Two electrons in an oblate quantum dot

Two electrons in a trap with frequencies 1, 1 and 2.5 have the relative Hamiltonian H = p² + ¼[x² + y² + 6.25z²] + λ/r on ℝ³, in oscillator units, with λ = 2. E₁ ≤ E₂ ≤ … are its triplet levels that are even in z, with angular momentum 1 about that axis.

Bounds, including ρ, are rounded outwards (lower ones down, upper ones up). Gaps come from the printed numbers.

At λ = 0, the levels 2.5(i + ½) + (j + 1), with i even and j = 1, 3, …, begin with 3.25 at (0, 1), 5.25 at (0, 3), 7.25 at (0, 5), 8.25 at (2, 1) and 9.25 at (0, 7). The tangent 2/r ≥ 3/2.3 − r²/2.3³ takes 0.3288 off each squared trap frequency, leaving modes 2.4334 and 0.8193. So E₁ ≥ 4.159 from 1.3043 + 0.5 × 2.4334 + 2 × 0.8193 and E₂ ≥ 5.798 from 1.3043 + 0.5 × 2.4334 + 4 × 0.8193.

Trial functions are rᵏ Y(l, m = 1) exp(−0.4r²), with θ the angle from the z axis and |l| ≤ k ≤ D. H sends rᵏ to [l(l + 1) − k(k + 1)]rᵏ⁻² + λrᵏ⁻¹ + (1.6k + 2.4)rᵏ + (−0.39 + 1.3125 cos²θ)rᵏ⁺², and between l = 1, 3 and 5, cos²θ has diagonal 1/5, 7/15, 19/39 and couplings √(8/175) and √(40/693).

Levels rise with λ, and if Eₙ₊₁ ≥ ρ, a state with mean η < ρ and variance σ² proves Eₙ ≥ η − σ²/(ρ − η). So start from E₅ ≥ 9.25, and raise λ while the Ritz value of E₄ (D = 28) stays under that.
λ | Ritz values just below η | η − σ²/(ρ − η) | from here on
2 | 4.32, 6.20, 8.11 | 9.1514 − (3.4×10⁻¹⁰)/(9.25 − 9.1514) | E₄ ≥ 9.151

At λ = 2, take ρ = 9.151. On the lowest three Ritz vectors, each negative eigenvalue μ of H − ρ against (H − ρ)² gives one of Lehmann's lower bounds ρ + 1/μ, from E₃ down. E₁'s gap is relative to its Coulomb shift 1.07.
D | functions | E₃ | E₂ | E₁ | σ² for E₁ | gap | time
4 | 6 | [5.90, 9.82] | [4.26, 6.73] | ≤ 4.393 | 0.45 | – | 7 ms
6 | 12 | [6.32, 8.70] | [4.32, 6.32] | [2.53, 4.33] | 0.084 | 168% | 10 ms
8 | 20 | [7.03, 8.27] | [6.07, 6.22] | [4.3191, 4.3222] | 0.011 | 0.29% | 10 ms
12 | 42 | [8.041, 8.118] | [6.1971, 6.1991] | [4.321258, 4.321284] | 0.00012 | 0.0024% | 30 ms
16 | 72 | [8.1100, 8.1119] | [6.198703, 6.198728] | [4.32127779, 4.32127798] | 8.8×10⁻⁷ | 1.8×10⁻⁵% | 40 ms
24 | 156 | [8.11176495, 8.11176524] | [6.198724649, 6.198724652] | [4.321277944, 4.321277945] | 2.6×10⁻¹¹ | 9.3×10⁻⁸% | 0.11 s
For E₁ alone, ρ = 5.798 would have served too. E₁'s trial state has weights 0.8854, 0.1039, 0.0098, 0.0008 in l = 1, 3, 5, 7, and under 0.0001 in each other l.